Glauber dynamics of the Ising antiferromagnet in a field on the body-centred cubic lattice

Every site of the body-centred cubic lattice (each site has 8 neighbours) has a spin + or −. A configuration's weight has a factor 5/6 per bond with equal spins and 2 per +. At rate 1 each site is redrawn given the rest. Bound the generator's least nonzero decay rate Δ, for all large periodic systems whose sides are multiples of 6 cells.

All bounds and ranges are rounded outwards (lower limits down, upper ones up). The percentage width comes from the printed bounds.

Dobrushin's bound. A one-site difference between two coupled copies heals at rate 1. It spreads to a neighbour no faster than its influence, the total variation by which it changes that neighbour's law. So Δ ≥ 1 − Σ influence. Throughout, outside neighbours are treated as independent, even if shared or adjacent, which only adds cases. A site's law, as one neighbour (the partner) changes, with one row for each value of its odds:
other neighbours | odds +:− without the partner | P(+) if the partner is +, − | influence (decimals rounded up)
+++++++ | 78125:139968 | 390625/1230433, 15625/38953 | 0.0837
++++++− | 3125:3888 | 15625/38953, 625/1273 | 0.0899
+++++−− | 125:108 | 625/1273, 25/43 | 0.0905
++++−−− | 5:3 | 25/43, 2/3 | 11/129
+++−−−− | 12:5 | 2/3, 72/97 | 22/291
++−−−−− | 432:125 | 72/97, 2592/3217 | 0.0635
+−−−−−− | 15552:3125 | 2592/3217, 93312/108937 | 0.0509
−−−−−−− | 559872:78125 | 93312/108937, 3359232/3749857 | 0.0393
With the largest influences rounded up, 1 − (8·0.0905) gives Δ ≥ 0.276.

Pairs. Minus the generator is a sum H of projectors hₓ = 1 − (conditional average over site x), which commute unless adjacent, so H² ≥ H + Σ{h,h′} over bonds. Also {h,h′} ≥ −c(h + h′), with c the two sites' maximal correlation given the rest. The largest distinct values:
their odds without each other | joint weights | c²
125:108, 125:108 | [[15625,16200], [16200,11664]] | 0.00818
So the largest c equals the largest influence, and this gains nothing on Dobrushin.

The coefficient of h may depend on the other sites, which h leaves alone. An exact check shows {h,h′} + ah + a′h′ ≥ 0 with these a, listed by the site's odds without its partner, for partner +, −:
78125:139968 → 0.085, 0.084; 559872:78125 → 0.034, 0.085; 3125:3888 → 0.085, 0.094; 15552:3125 → 0.044, 0.092; 125:108 → 0.082, 0.102; 432:125 → 0.055, 0.099; 5:3 → 0.075, 0.104; 12:5 → 0.066, 0.103
Over its bonds, a site's a add up, for example, to 8·0.085 = 0.68 amid ++++++++; 0.084 + 7·0.085 = 0.679 amid +++++++−; 2·0.094 + 6·0.082 = 0.68 amid ++++++−−; 3·0.102 + 5·0.075 = 0.681 amid +++++−−−; 4·0.104 + 4·0.066 = 0.68 amid ++++−−−−; 3·0.055 + 5·0.103 = 0.68 amid +++−−−−−; 2·0.044 + 6·0.099 = 0.682 amid ++−−−−−−. The largest possible sum is 0.682, so Δ ≥ 0.318.

Clusters. A semidefinite program shares the products in H² among the bonds and the connected sets of k sites, so that each set's Σb{h,h′} + Σah is ≥ 0 for every boundary. Then Δ ≥ 1 − Σa, summed over the sets that contain a site.
k | shapes | boundary cases | Δ ≥ (each a constant) | Δ ≥ (each a depends on the neighbours) | unknowns in the latter | seconds
2 | 1 | 36 | 0.276 | 0.323 | 16 | 0.04
3 | 1 | 288 | 0.277 | 0.329 | 55 | 0.5
4 | 3 | 2758 | 0.281 | 0.330 | 129 | 31
Without the positive products of non-neighbours, k = 4 gives 0.329.

Upper bound. Δ ≤ ⟨H²⟩/⟨H⟩ for any test function. Take Σεₓuₓ, with u = 1, −1 on +, − and ε alternating in sign. With dₓ = hₓuₓ, the ratio is 1 + 2Σ_bonds Re(ε*ε′)⟨dd′⟩/Σ_sites |ε|²⟨d²⟩. Each average lies between its extremes over all boundary conditions of a surrounding patch:
patch | ⟨d²⟩ | ⟨dd′⟩ | Δ ≤
16 sites (0.1 s) | 0.759 to 0.954 | 0.0592 to 0.0839 | 0.504
20 sites (1 s) | 0.77 to 0.952 | 0.0608 to 0.0833 | 0.490
Per cell, the last is 1 + (−8·0.0608)/(0.952). So 0.330 ≤ Δ ≤ 0.490, a width of 33% of the upper bound.